Free energy of the three-state Potts antiferromagnet in a field on the king's-move lattice

The infinite king's-move lattice has a site at each integer (x,y). Bonds join sites that differ by (1,0), (0,1), (1,−1) or (1,1). Each site has a colour a, b or c. δᵢⱼ is 1 for equal colours, uᵢ is 1 for colour a, and both are otherwise 0. The Boltzmann weight has a factor (1/2)^δᵢⱼ for each bond and (1/2)^uᵢ for each site. Bound κ = lim Z^(1/N), where Z sums these weights on a rectangle of N sites with free boundaries. The free energy per site is −kT ln κ.

Bounds are rounded outwards (lower ones down, upper ones up), and the gaps between them come from the printed numbers.

Let λₙ and μₙ be the growth factors of Z per row on an open strip and on a cylinder, with rows of n sites. Building Z column by column instead uses a matrix S that is symmetric, because the weights are mirror symmetric. Rayleigh's principle for S, with half of a strip as trial vector, gives κ^(n−m) ≥ λₙ/λₘ for odd m < n, and tr Sⁿ gives κⁿ ≤ μₙ for even n (Calkin–Wilf).

Each growth factor is the top eigenvalue of a transfer matrix T. Rows equivalent under spatial symmetry or exchanging b with c form one class. Entry (i, j) sums the weights of all rows of class j that can follow one of class i.

Strip of 1, on a, b: 4T = [1 8; 2 6], so λ₁ = (7 + √89)/8 ≈ 2.0542.
Strip of 2, on aa, ab, bb, bc: 128T = [1 64 128 256; 4 96 80 128; 16 160 68 64; 16 128 32 64] maps (52, 37, 39, 30) to (15092, 10720, 11324, 8736), so 10720/37 ≤ 128λ₂ ≤ 8736/30. Numerically, λ₂ ≈ 2.2681.
Cylinder of 2, joined both ways round, on aa, ab, bb, bc: 1024T = [1 256 512 2048; 8 544 288 768; 64 1152 260 256; 64 768 64 320] maps (58, 35, 41, 28) to (87354, 52816, 61860, 42176), so 87354/58 ≤ 1024μ₂ ≤ 52816/35. Numerically, μ₂ ≈ 1.4727.
Strip of 3, on aaa, aab, aba, abb, abc, bab, bac, bbb, bbc, bcb: 4096T = [1 64 128 1024 2048 512 512 2048 8192 8192; 4 176 192 1088 2048 768 768 1280 4608 4096; 8 192 384 1280 2048 640 512 1152 3072 3072; 32 544 640 1696 2048 1152 768 1056 1920 1536; 32 512 512 1024 2048 768 768 384 1536 1536; 16 384 320 1152 1536 1280 1024 1088 2560 2048; 16 384 256 768 1536 1024 1280 512 2560 2048; 128 1280 1152 2112 1536 2176 1024 1032 1152 768; 128 1152 768 960 1536 1280 1280 288 960 768; 128 1024 768 768 1536 1024 1024 192 768 768] maps (35, 24, 20, 19, 15, 19, 17, 22, 16, 14) to (363555, 246476, 205976, 200320, 156000, 196400, 174640, 232048, 167296, 146176), so 246476/24 ≤ 4096λ₃ ≤ 232048/22. Numerically, λ₃ ≈ 2.5404.
Cylinder of 3, on aaa, aab, abb, abc, bbb, bbc: 32768T = [1 384 6144 12288 8192 98304; 8 1152 7680 12288 4608 36864; 64 3840 13056 12288 4160 15360; 64 3072 6144 12288 1024 12288; 512 13824 24960 12288 4104 6912; 512 9216 7680 12288 576 4608] maps (28, 14, 12, 8, 17, 9) to (1201436, 616928, 519488, 344832, 737672, 385088), so 385088/9 ≤ 32768μ₃ ≤ 616928/14. Numerically, μ₃ ≈ 1.3198.

Each eigenvalue lies between a Rayleigh quotient and the largest ratio (Tv)ᵢ/vᵢ of a positive vector (Collatz–Wielandt), and what follows uses those enclosures unrounded, or the exact values. The table takes the best m, and gives the least gap so far in ln κ over the estimated entropy, Δ ≈ 0.98 per site.
n | m | κ ≥ | κ ≤ | gap/Δ | time
2 | 1 | 1.1041 | 1.2136 | 9.6% | <0.01 s
3 | 1 | 1.1120 | – | 8.9% | <0.01 s
4 | 3 | 1.1166 | 1.1258 | 0.84% | <0.01 s
5 | 3 | 1.1176 | – | 0.75% | <0.01 s
6 | 5 | 1.1178 | 1.1191 | 0.12% | 0.01 s
7 | 5 | 1.1180 | – | 0.10% | <0.01 s
8 | 7 | 1.11802 | 1.11823 | 0.019% | 0.1 s
9 | 7 | 1.11805 | – | 0.016% | 0.09 s
10 | 9 | 1.118063 | 1.118099 | 0.0033% | 1 s
11 | 9 | 1.118069 | – | 0.0027% | 1 s
12 | 11 | 1.1180700 | 1.1180769 | 0.00063% | 13 s

Parity matters here: λ₃/λ₂ = 1.1200 exceeds κ and μ₃^(1/3) = 1.097 is below κ. The trial vector may also weight the states a, b, c along each side of the strip: (6, 5, 5) lifts √(λ₃/λ₁) from 1.1120 to 1.1136, and (6, 5, 5) lifts √(λ₅/λ₃) from 1.117633 to 1.117979.

Altogether 0.1116039 ≤ ln κ ≤ 0.1116102. With all weights raised to the powers 1 ∓ 0.01, μ₁₂ gives κ ≤ 1.1278171 and κ ≤ 1.1084420. As ln κ is convex in that power, chords to κ ≥ 1.1180700 bound its slope, the mean log weight per site: −0.8681 ≤ ⟨ln w⟩ ≤ −0.8648. So the entropy has 0.9764 ≤ ln κ − ⟨ln w⟩ ≤ 0.9798.